Testing second-order perturbation theory for a particle on the 3-sphere

(a) A particle on the unit 3-sphere has H = −∇² + V with V = 2 cos θ + 3 cos²θ (ħ²/2m = 1), where θ is the angle from a pole. E₀ is its lowest energy. Let C be the energy through second order in P = V. First order is too high and the second-order term is negative, which suggests E₀ ≥ C. Prove or refute this.
(b) As in (a), with V = 2 cos θ + 4 cos²θ.

Bounds are rounded outwards (lower ones down, upper ones up), and in the proof C is rounded towards E₀. Gaps and percentages come from the rounded numbers as printed.

(a) The ground state has no node, so work among functions of θ alone. Here ∇²ψ = ψ″ + 2ψ′ cot θ, with weight sin²θ. With c = cos θ ∈ [−1, 1], V = 3c² + 2c.

Without P = 3c² + 2c the state is φ = 1, at energy 0. Averaging over the normalized measure, ⟨cⁿ⁺²⟩/⟨cⁿ⟩ = (n + 1)/(n + 4) and odd moments vanish, so ⟨c²⟩ = 1/4 and ⟨c⁴⟩ = 1/8. Then the first order is ⟨3c² + 2c⟩ = 3/4. The correction gφ solves −∇²g = −3c² − 2c + 3/4, and matching powers gives g = −3c²/8 − 2c/3. The second order is
  ⟨g(P − 3/4)⟩ = ⟨−9c⁴/8 − 11c³/4 − 101c²/96 + c/2⟩ = −9/64 − 101/384 = −155/384
so C = 3/4 − 155/384 = 133/384 < 0.3464.

For real W(θ), integrating ‖ψ′ + Wψ‖² by parts gives H = A†A + U, with A = d/dθ + W and U = V + div W − W², where div W = W′ + 2W cot θ. As A†A ≥ 0, E₀ ≥ inf U, and a number lies under U if the difference can be written with no negative term. With W = (bc + a) sin θ, U = b²c⁴ + 2abc³ + (a² − b² + 4b + 3)c² + (−2ab + 3a + 2)c − a² − b, and inf U is largest near a = −0.474 and b = −0.657. For W = (−19c/30 − 7/15) sin θ,
  div W = −38c²/15 − 7c/5 + 19/30 and W² = −361c⁴/900 − 133c³/225 + 11c²/60 + 133c/225 + 49/225
  U = 361c⁴/900 + 133c³/225 + 17c²/60 + 2c/225 + 187/450
  U − 2/5 = (361/900)c²(c + 14/19)² + (59/900)(c + 4/59)² + 9/590 ≥ 0
so E₀ ≥ 2/5 = 0.4. That exceeds C, so the claim is true here.

Upper bound. The mean energy of any trial state is at least E₀. Take ψ = 1 − c/2, so that ψ′ = (1/2) sin θ. Averaging over the normalized measure, ⟨cⁿ⁺²⟩/⟨cⁿ⟩ = (n + 1)/(n + 4) and odd moments vanish, so ⟨c²⟩ = 1/4 and ⟨c⁴⟩ = 1/8. Then
  norm = ⟨c²/4 − c + 1⟩ = 1/16 + 1 = 17/16
  kinetic = ⟨−c²/4 + 1/4⟩ = −1/16 + 1/4 = 3/16
  potential = ⟨3c⁴/4 − 5c³/2 + c² + 2c⟩ = 3/32 + 1/4 = 11/32
and E₀ ≤ (3/16 + 11/32)/(17/16) = 1/2 = 0.5.

A more flexible state does better. Take ψ = 1 − 5c/12 − c²/4, so that ψ′ = (c/2 + 5/12) sin θ. With ⟨c⁶⟩ = 5/64 as well,
  norm = ⟨c⁴/16 + 5c³/24 − 47c²/144 − 5c/6 + 1⟩ = 1/128 − 47/576 + 1 = 1067/1152
  kinetic = ⟨−c⁴/4 − 5c³/12 + 11c²/144 + 5c/12 + 25/144⟩ = −1/32 + 11/576 + 25/144 = 31/192
  potential = ⟨3c⁶/16 + 3c⁵/4 − 9c⁴/16 − 227c³/72 + 4c²/3 + 2c⟩ = 15/1024 − 9/128 + 1/3 = 853/3072
and E₀ ≤ (31/192 + 853/3072)/(1067/1152) = 4047/8536 < 0.4742.

So 0.4000 ≤ E₀ ≤ 0.4742, a gap of 9.2% of the zero-point energy (0.803). Numerically (uncertified) E₀ ≈ 0.46974. On the same scale the lower bound misses it by 8.7%, and the upper bounds 0.5000 and 0.4742 by 3.8% and 0.56%. C ≈ 0.34635 lies below the numerical E₀ by 15% of that scale.

(b) With c = cos θ ∈ [−1, 1], V = 4c² + 2c.

Without P = 4c² + 2c the state is φ = 1, at energy 0. Averaging over the normalized measure, ⟨cⁿ⁺²⟩/⟨cⁿ⟩ = (n + 1)/(n + 4) and odd moments vanish, so ⟨c²⟩ = 1/4 and ⟨c⁴⟩ = 1/8. Then the first order is ⟨4c² + 2c⟩ = 1. The correction gφ solves −∇²g = −4c² − 2c + 1, and matching powers gives g = −c²/2 − 2c/3. The second order is
  ⟨g(P − 1)⟩ = ⟨−2c⁴ − 11c³/3 − 5c²/6 + 2c/3⟩ = −1/4 − 5/24 = −11/24
so C = 1 − 11/24 = 13/24 < 0.542.

With W = (bc + a) sin θ, U = b²c⁴ + 2abc³ + (a² − b² + 4b + 4)c² + (−2ab + 3a + 2)c − a² − b, and inf U is largest near a = −0.442 and b = −0.857. For W = (−21c/25 − 11/25) sin θ,
  div W = −84c²/25 − 33c/25 + 21/25 and W² = −441c⁴/625 − 462c³/625 + 64c²/125 + 462c/625 + 121/625
  U = 441c⁴/625 + 462c³/625 + 16c²/125 − 37c/625 + 404/625
  U − 19/30 = (441/625)(c² + 11c/21 − 1/12)² + 13c²/250 + (3c/1250 + 49/6000) ≥ 0
so E₀ ≥ 19/30 > 0.633. That exceeds C, so the claim is true here.

Upper bound. Take ψ = 1 − c/2, so that ψ′ = (1/2) sin θ. Averaging over the normalized measure, ⟨cⁿ⁺²⟩/⟨cⁿ⟩ = (n + 1)/(n + 4) and odd moments vanish, so ⟨c²⟩ = 1/4 and ⟨c⁴⟩ = 1/8. Then
  norm = ⟨c²/4 − c + 1⟩ = 1/16 + 1 = 17/16
  kinetic = ⟨−c²/4 + 1/4⟩ = −1/16 + 1/4 = 3/16
  potential = ⟨c⁴ − 7c³/2 + 2c² + 2c⟩ = 1/8 + 1/2 = 5/8
and E₀ ≤ (3/16 + 5/8)/(17/16) = 13/17 < 0.765.

A more flexible state does better. Take ψ = 1 − 2c/5 − 3c²/10, so that ψ′ = (3c/5 + 2/5) sin θ. With ⟨c⁶⟩ = 5/64 as well,
  norm = ⟨9c⁴/100 + 6c³/25 − 11c²/25 − 4c/5 + 1⟩ = 9/800 − 11/100 + 1 = 721/800
  kinetic = ⟨−9c⁴/25 − 12c³/25 + c²/5 + 12c/25 + 4/25⟩ = −9/200 + 1/20 + 4/25 = 33/200
  potential = ⟨9c⁶/25 + 57c⁵/50 − 32c⁴/25 − 102c³/25 + 12c²/5 + 2c⟩ = 9/320 − 4/25 + 3/5 = 749/1600
and E₀ ≤ (33/200 + 749/1600)/(721/800) = 1013/1442 < 0.703.

So 0.633 ≤ E₀ ≤ 0.703, a gap of 7.4% of the zero-point energy (0.947). Numerically (uncertified) E₀ ≈ 0.6969. On the same scale the lower bound misses it by 6.7%, and the upper bounds 0.765 and 0.703 by 7.2% and 0.64%. C ≈ 0.5417 lies below the numerical E₀ by 16% of that scale.